The best shape of cluster for the infinite-U Hubbard model on the face-centred cubic lattice at n = 5/6

Spin-½ electrons move on an infinite three-dimensional lattice, and the operators c are projected so that no site is doubly occupied. The bond vectors, in the lattice basis, are (1,0,0), (0,1,0), (0,0,1), (1,0,−1), (1,−1,0), (0,1,−1). Each site has twelve bonds.

  H = −Σ_bonds t T_ij,

with T_ij = Σ_σ (c†_iσ c_jσ + h.c.) and n_i = n_i↑ + n_i↓. Here t = 1. There are n = 5/6 electrons per site, and e is the ground-state energy per site.

Which of these clusters of seven sites gives the highest lower bound on e? Sites are named by position, so 100 is the site at (1,0,0).
  (a) 021 022 030 102 110 111 211
  (b) 021 022 101 111 112 210 220
  (c) 010 011 012 101 200 201 210
  (d) 011 012 020 021 102 112 201
  (e) 010 011 012 101 110 120 200
  (f) 011 012 101 102 111 120 211
  (g) 011 012 020 021 101 110 111
  (h) 000 001 002 010 011 100 101
  (i) 001 002 010 011 100 101 110

Bounds are rounded outwards (lower ones down, upper ones up), and a tiny safety margin can shift even round values. Gaps come from the printed numbers.

Averaging a ground state over the lattice's symmetries keeps its energy and gives equivalent terms equal means. So if a cluster operator h has the same total coefficient, for each type of term, as one cell of H − μ Σ n_i, then e − (5/6)μ = ⟨h⟩, which is at least the lowest level λ of h over all sectors of particle number and Sᶻ. Each bound has its own best μ, and a cluster's means refer to a mixture of the lowest states of h with the right density. A cell has six bonds, so with the sites numbered as listed, equal weights are:
cluster | bonds | shape | weight of a bond | of a site
(a) | 12 13 16 46 56 67 | tree | 1 | 1/7
(b) | 12 14 25 34 45 46 67 | 4-ring, three dangling sites | 6/7 | 1/7
(c) | 12 23 24 45 46 56 57 67 | two triangles, three dangling sites | 3/4 | 1/7
(d) | 12 13 14 24 25 26 34 56 57 | three triangles, one dangling site | 2/3 | 1/7
(e) | 12 15 23 24 25 45 47 56 57 | three triangles, two dangling sites | 2/3 | 1/7
(f) | 12 13 15 24 25 34 35 45 56 57 | four triangles, two dangling sites | 3/5 | 1/7
(g) | 12 13 14 15 16 17 24 27 34 36 47 56 57 67 | ten triangles | 3/7 | 1/7
(h) | 12 14 16 23 24 25 26 27 35 37 45 46 57 67 | ten triangles | 3/7 | 1/7
(i) | 12 13 14 15 16 24 26 34 35 37 46 47 56 57 67 | eleven triangles | 2/5 | 1/7

Upper bounds come from trial states. Uncorrelated sites, filled at random, have energy 0. A Fermi sea with one fixed spin direction on each site (a net spin of 0.42 per site) gives e ≤ −0.6047. Separate rods holding 13/24 of the bonds, in matrix-product states of bond dimension 120, give e ≤ −0.6021. A gap is the distance from a lower bound to −0.6047, relative to the energy 0.6047 gained over the uncorrelated sites.

Each bound is at its best μ. N lists the particle numbers in one optimal mixture, with uncertified probabilities.
cluster | equal weights | optimized weights | gap | N | seconds
(a) | −2.3688 | −1.9237 | 218% | 5 (0.17), 6 (0.83) | 0.4
(b) | −2.1671 | −1.9204 | 218% | 5 (0.17), 6 (0.83) | 0.4
(c) | −2.0421 | −1.7501 | 189% | 5 (0.187), 6 (0.779), 7 (0.030), others (0.004) | 0.8
(d) | −2.0087 | −1.7501 | 189% | 5 (0.166), 6 (0.830), others (0.004) | 0.9
(e) | −2.0357 | −1.7066 | 182% | 5 (0.17), 6 (0.83) | 0.5
(f) | −1.8685 | −1.6202 | 168% | 5 (0.17), 6 (0.83) | 0.1
(g) | −1.4658 | −1.3284 | 120% | 5 (0.17), 6 (0.83) | 0.5
(h) | −1.4267 | −1.3328 | 120% | 5 (0.17), 6 (0.83) | 0.4
(i) | −1.3966 | −1.3334 | 121% | 5 (0.167), 6 (0.832), others (0.001) | 0.3

Cluster (g) is best after optimization, while with equal weights (i) is best. More bonds do not settle it: (i) has 15, against 14 in (g). Reweighting helps (a) most, by 0.4451.

The weights of (a), at μ = 8.62, round to
  h = −1.8(T_12 + T_13)/2 − 1.91 T_16 − 2.29(T_46 + T_56 + T_67)/3 − 3.08 n_1 − 1.03(n_2 + n_3)/2 − 0.98(n_4 + n_5 + n_7)/3 − 3.53 n_6.
With 0, 1, 2, … electrons the lowest levels are about 0.00, −5.56, −7.86, −8.47, −8.92, −9.105, −9.107, −8.62. The proved minimum gives e ≥ −9.1074 + 8.62 × 5/6 ≥ −1.9241. A separate certificate, not shown, has less rounded coefficients, and its own minimum over all particle numbers gives −1.9237.

The weights of (h), at μ = 7.88, round to
  h = −0.99(T_12 + T_23)/2 − 1.92(T_14 + T_16 + T_35 + T_37)/4 − 2.01(T_24 + T_25 + T_26 + T_27)/4 − 0.05(T_45 + T_67)/2 − 1.03(T_46 + T_57)/2 − 1.91(n_1 + n_3)/2 − 1.99 n_2 − 3.98(n_4 + n_5 + n_6 + n_7)/4.
The levels are about 0.00, −3.21, −5.41, −6.88, −7.892, −7.900, −7.901, −7.880. The proved minimum gives e ≥ −7.9007 + 7.88 × 5/6 ≥ −1.3341. A separate certificate with less rounded coefficients gives −1.3328.

For (g), at μ = 7.77, h is the sum over rows of the coefficient times the average of the operators.
operators | equal share | mean at equal shares (uncertified) | optimized coefficient, rounded
T_ij, total −6:
  T_12, T_15 | 1/7 | 0.20 | −1.07
  T_13 | 1/14 | 0.34 | −0.03
  T_14, T_16 | 1/7 | 0.32 | −1.05
  T_17 | 1/14 | 0.14 | −0.91
  T_24, T_56 | 1/7 | 0.21 | −0.8
  T_27, T_57 | 1/7 | 0.22 | −1.03
  T_34, T_36 | 1/7 | 0.27 | −0.04
  T_47, T_67 | 1/7 | 0.26 | −1.07
n_i, total −7.77:
  n_1 | 1/7 | 0.74 | −2
  n_2, n_5 | 2/7 | 0.89 | −1.87
  n_3 | 1/7 | 0.85 | −0.02
  n_4, n_6 | 2/7 | 0.82 | −1.91
  n_7 | 1/7 | 0.81 | −1.97
The levels are about 0.00, −3.80, −6.16, −7.17, −7.772, −7.804, −7.804, −7.770. The proved minimum gives e ≥ −7.8043 + 7.77 × 5/6 = −1.3293. A separate certificate with less rounded coefficients gives −1.3284. Equal weights let ⟨T_13⟩ exceed ⟨T_17⟩ by 0.20, and the optimum brings both to about 0.22.

Two shapes can share H, each adding its own λ. Pairing (g) with (a), (b), (c), (d), (e), (f), (h) or (i) gains nothing at this precision.

Result: −1.3284 ≤ e ≤ −0.6047, a gap of 120%. The lower bound comes from the separate certificate for cluster (g).